23 + 6 + 3 unequal charges on the sphere S² with the logarithmic repulsion −ln r

32 classical particles lie on the unit sphere in ℝ³: 23 of kind A with charge q = 1, 6 of kind B with charge q = 4 and 3 of kind C with charge q = 6. A pair at chord distance r has the energy qq′ times −ln r. Enclose the lowest total energy E₀.

Bounds are rounded outwards (lower ones down, upper ones up). Unless stated otherwise, gaps come from the printed bounds.

With t = x·y = 1 − r²/2, two unit charges have f(t) = −½ ln(2 − 2t). The zonal polynomials of S² are P₁ = t, P₂ = (3t² − 1)/2, P₃ = (5t³ − 3t)/2, P₄ = (35t⁴ − 30t² + 3)/8, … By the addition theorem, Σ_ij z_i z_j P_k(t_ij) ≥ 0 for any weights z.

First take z = q. Then any h = Σ c_k P_k ≤ f with c₁, c₂, … ≥ 0 gives E₀ ≥ [4225c₀ − 227h(1)]/2, as Σq = 65 and Σq² = 227. That is the Delsarte–Yudin problem for M = 4225/227 ≈ 18.612 equal particles. If their low multipoles vanished, a particle's partners would have Σ t^j = M⟨t^j⟩ − 1, with the uniform average ⟨t^j⟩, that is −1, 5.2041, −1, 2.7225, −1, 1.6589, … The best h of degree m touches f at the nodes t of their Gauss or Radau rule, with weights w, and proves 113.5 Σ w f. The table uses the unrounded t and w.
m | t (w) | f(t) | lower bound
1 | −0.057 (17.61) | −0.3742 | −748
2 | −1 (4.36), 0.253 (13.26) | −0.6931, −0.2007 | −644.6
3 | −0.609 (8.62), 0.472 (9) | −0.5844, −0.02696 | −599.1
4 | −1 (1.87), −0.354 (8.72), 0.564 (7.02) | −0.6931, −0.4983, 0.06871 | −585.6
5 | −0.806 (4.47), −0.125 (7.43), 0.619 (5.71) | −0.6420, −0.4056, 0.1356 | −580.1
6 | −1 (0.84), −0.681 (4.78), −0.042 (6.65), 0.633 (5.34) | −0.6931, −0.6062, −0.3670, 0.1540 | −579.2

A single h touches f at the same t for all pairs, whatever their charges. Instead give pairs of the kinds a and b their own h_ab = c_ab + Σ G_k[a, b] P_k ≤ f. If the matrices G_k are positive semidefinite, each multipole term T_k = ½ Σ_ij q_i q_j G_k[a_i, a_j] P_k(t_ij) is nonnegative, and E is a constant plus Σ_pairs qq′(f − h_ab) + Σ T_k. A certificate of degree 3, checked in interval arithmetic, is
h_AA = −0.2459 + 0.652 P₁ + 0.259 P₂ + 0.123 P₃
h_AB = −0.2461 + 0.63 P₁ + 0.235 P₂ + 0.091 P₃
h_AC = −0.2484 + 0.616 P₁ + 0.219 P₂ + 0.075 P₃
h_BB = −0.249 + 0.611 P₁ + 0.216 P₂ + 0.07 P₃
h_BC = −0.2528 + 0.596 P₁ + 0.2 P₂ + 0.057 P₃
h_CC = −0.2573 + 0.583 P₁ + 0.186 P₂ + 0.047 P₃
The G_k pass an exact positivity test, with determinants 1.1×10⁻⁶, 1.6×10⁻⁷, 1.4×10⁻⁷. The constant is qq′c_ab for each pair, less ½q² Σ_k G_k[a, a] for each particle:
E₀ ≥ 253 × (−0.2459) + 552 × (−0.2461) + 414 × (−0.2484) + 240 × (−0.249) + 432 × (−0.2528) + 108 × (−0.2573) − 11.5 × 1.034 − 48 × 0.897 − 54 × 0.816 = −596.6665.

Semidefinite programs give the best certificates. The middle columns are the dual optimum's nearest shell with at least 0.05 partners, as t (partners), and are uncertified.
degree | A around A | A around B | A around C | B around B | B around C | C around C | lower bound | seconds
1 | 0.024 (22) | −0.024 (23) | −0.059 (23) | −0.074 (5) | −0.111 (6) | −0.148 (2) | −747 | 0.1
2 | 0.364 (17.63) | 0.297 (16.93) | 0.248 (16.25) | 0.225 (4.14) | 0.172 (4.19) | 0.116 (2) | −642.9 | 0.2
3 | 0.608 (12.97) | 0.524 (11.46) | 0.457 (9.23) | 0.433 (2.08) | 0.361 (4.11) | 0.286 (1) | −596.1 | 0.2
6 | 0.832 (6.9) | 0.7 (4.49) | 0.587 (7.66) | 0.565 (2.8) | 0.448 (1.89) | 0.326 (1.59) | −571.74 | 0.5
10 | 0.886 (3.45) | 0.745 (5.28) | 0.664 (4.96) | 0.558 (1.65) | 0.462 (1.94) | 0.362 (1.41) | −568.545 | 0.9
16 | 0.891 (2.77) | 0.754 (5.1) | 0.674 (6.01) | 0.569 (1.68) | 0.472 (1.25) | 0.368 (1.07) | −568.277 | 1.5
24 | 0.891 (2.72) | 0.754 (5.1) | 0.674 (6.24) | 0.569 (1.74) | 0.471 (1.14) | 0.368 (1.04) | −568.276 | 2.8

The best of 800 numerical descents (point group C1) has its nearest pairs in these ranges (up to four in a row).
pairs | t (partners) | energy of all such pairs
A around A | 0.91 to −1 (22) | −57.3164
A around B | 0.79 to 0.7 (5.17), 0.58 (0.17), 0.51 to 0.35 (3.5), 0.24 to −0.54 (8.67) | −133.5114
A around C | 0.7 to 0.66 (5.67), 0.42 to 0.16 (5.33), 0.01 to −0.25 (5.67), −0.32 (0.33) | −104.6017
B around B | 0.6 to 0.54 (1.67), 0.24 to 0.21 (1), 0.07 (0.33), −0.19 (0.33) | −60.2866
B around C | 0.48 to 0.44 (1), 0.16 to 0.06 (1.33), −0.35 to −0.4 (1.67), −0.66 (0.33) | −182.2988
C around C | 0.38 to 0.37 (1.33), −0.72 (0.67) | −30.1249
So −568.276 ≤ E₀ ≤ −568.139. Relative to the correlation energy (the 182.0 saved over random positions), the gap is 6.1% with a single h of degree 6, and with matrices 98% at degree 1, 41% at 2, 15% at 3, 2.0% at 6, 0.22% at 10, 0.076% at 16 and 0.075% at 24.

From unrounded values, the last gap comes from f − h on AA pairs (17%), f − h on AB pairs (17%), T₈ (10%), T₁₂ (7%) and other terms, each no larger (49% in all). In the degree-24 certificate, the top eigenvectors of G₁, G₂, …, times the charges, weight a C 5.53, 4.66, 3.48, 2.15, 0.84, −0.3, −1.1, −1.48 times as much as an A, against the charge ratio 6.